The one-dimensional exponential model of [H–He–He–H]²⁺

Four electrons on a continuous line repel by w(r) = exp(−r/2), in atomic units. Fixed nuclei of charges 1, 2, 2 and 1 at x = −6, −2, 2 and 6 attract each with v(x) = −exp(−|x + 6|/2) − 2 exp(−|x + 2|/2) − 2 exp(−|x − 2|/2) − exp(−|x − 6|/2). E is the lowest singlet, and E′ the lowest triplet. Nuclear repulsion is not included.

Bounds, including those on v, orbital energies and Onsager's cost, are rounded outwards (lower ones down, upper ones up). Gaps and the percentage recovered come from the printed numbers.

Cutting the line at ±13 with Neumann conditions can only lower E, and v ≥ −0.040 outside. With one, two, three or four electrons out there, their repulsion dropped and the rest bounded as below, the energy is at least −4.420 − 0.040 = −4.460, −3.387 − 2 × 0.040 = −3.467, −1.825 − 3 × 0.040 = −1.945 or −4 × 0.040 = −0.160. So a lower bound for |x| < 13 holds on the whole line, up to −4.460.

At the nuclei, v(2) = −exp(−4) − 2 exp(−2) − 2 − exp(−2) = −2.424 and v(6) = −exp(−6) − 2 exp(−4) − 2 exp(−2) − 1 = −1.310. Inside the cuts, orbitals 1 to 6 have energies of at least −1.825, −1.721, −1.209, −1.031, −0.913, −0.713. Dropping w gives E ≥ −2 × 1.825 − 2 × 1.721 = −7.092.

Onsager: w is positive definite, so the four electrons with countercharges 0.3, 1.2, 1.2 and 0.3 at −6, −2, 2 and 6 have energy ≥ 0, self-terms included. In place of their repulsion, v becomes −0.7 exp(−|x + 6|/2) − 0.8 exp(−|x + 2|/2) − 0.8 exp(−|x − 2|/2) − 0.7 exp(−|x − 6|/2), at a cost of ½(4 + 0.3² + 1.2² + 1.2² + 0.3²)w(0) + 2.16w(4) + 0.72w(8) + 0.09w(12) ≤ 3.836. The new levels inside the cuts give E ≥ −2 × 0.744 − 2 × 0.653 − 3.836 = −6.630, recovering 25% of w's effect (about 1.85).

A preliminary trial state gives E ≤ −5.24. Bazley's inequality w ≥ P[P(w + c)⁻¹P]⁻¹P − c holds for any projection P and shift c > 0. If P keeps the orbital products with energy under the cutoff −5.24 + 6c, all others stay at or above −5.24, and a finite matrix gives the bound. Projected singly, the pairs in the orbitals (1,1,2,2), even or odd under exchange, would trade means for harmonic means:
pair | number | ⟨w⟩ | 1/⟨1/(w + 0.05)⟩ − 0.05
(1,1) even | 1 | 0.439 | 0.279
(1,2) odd | 3 | 0.415 − 0.227 ≈ 0.188 | 0.145
(1,2) even | 1 | 0.415 + 0.227 ≈ 0.642 | 0.551
(2,2) even | 1 | 0.414 | 0.218
First order is about −7.092 + 0.439 + 3 × 0.188 + 0.642 + 0.414 ≈ −5.033. The cutoff −4.94 keeps 84 singlets and gives −5.274. The best trial state's main configurations in the first eight orbitals have these uncertified weights.
orbitals | energy | in that matrix's lowest state | in the best trial state
(1,1,2,2) | −2 × 1.825 − 2 × 1.721 = −7.092 | 0.5777 | 0.5599
(1,1,2,4) | −2 × 1.825 − 1.721 − 1.031 = −6.402 | 0.2154 | 0.2268
(1,2,2,3) | −1.825 − 2 × 1.721 − 1.209 = −6.476 | 0.1193 | 0.1123
(1,2,2,5) | −1.825 − 2 × 1.721 − 0.913 = −6.180 | 0.0453 | 0.0477
(1,2,3,4) | −1.825 − 1.721 − 1.209 − 1.031 = −5.786 | 0.0127 | 0.0125
(1,2,4,5) | −1.825 − 1.721 − 1.031 − 0.913 = −5.490 | 0.0080 | 0.0100
(1,1,2,6) | −2 × 1.825 − 1.721 − 0.713 = −6.084 | 0.0077 | 0.0084
all others | – | 0.0139 | 0.0224

Rayleigh–Ritz with walls at ±13 gives upper bounds, and gaps are relative to w's effect, 1.85.
c | cutoff | Neumann states | lower | upper | gap | time
0.05 | −4.94 | 84 | −5.274 | −5.241 | 1.8% | 90 ms
0.15 | −4.34 | 211 | −5.260 | −5.244 | 0.86% | 0.14 s
0.3 | −3.44 | 647 | −5.2530 | −5.2463 | 0.36% | 0.41 s
So −5.2530 ≤ E ≤ −5.2463. The trial state has ⟨Σw⟩ ≈ 1.50 and largest natural occupations 1.957, 1.945, 0.044, 0.042, with 0.27, 1.73, 1.73 and 0.27 electrons nearest to x = −6, −2, 2 and 6.

The same method encloses the other state.
state | bound without w (inside the cuts) | main orbitals and weight | lower | upper | minus E
lowest triplet | −6.580 | (1,1,2,5), 45% | −5.1149 | −5.1101 | [0.1314, 0.1429]

Moving the four nuclei gives:
spacings | nuclear repulsion | that plus E | E′ − E
3, 3, 3 | 8w(3) + 4w(6) + w(9) = 1.9953 | [−4.1564, −4.1499] | [0.1780, 0.1892]
3.5, 3.5, 3.5 | 8w(3.5) + 4w(7) + w(10.5) = 1.5162 | [−4.1311, −4.1248] | [0.1517, 0.1660]
4, 4, 4 | 8w(4) + 4w(8) + w(12) = 1.15842 | [−4.0946, −4.0878] | [0.1314, 0.1429]
4.5, 4.5, 4.5 | 8w(4.5) + 4w(9) + w(13.5) = 0.8888 | [−4.062, −4.049] | [0.1070, 0.1280]
5.5, 5.5, 5.5 | 8w(5.5) + 4w(11) + w(16.5) = 0.5280 | [−4.007, −3.992] | [0.080, 0.106]
The total rises at each step outwards.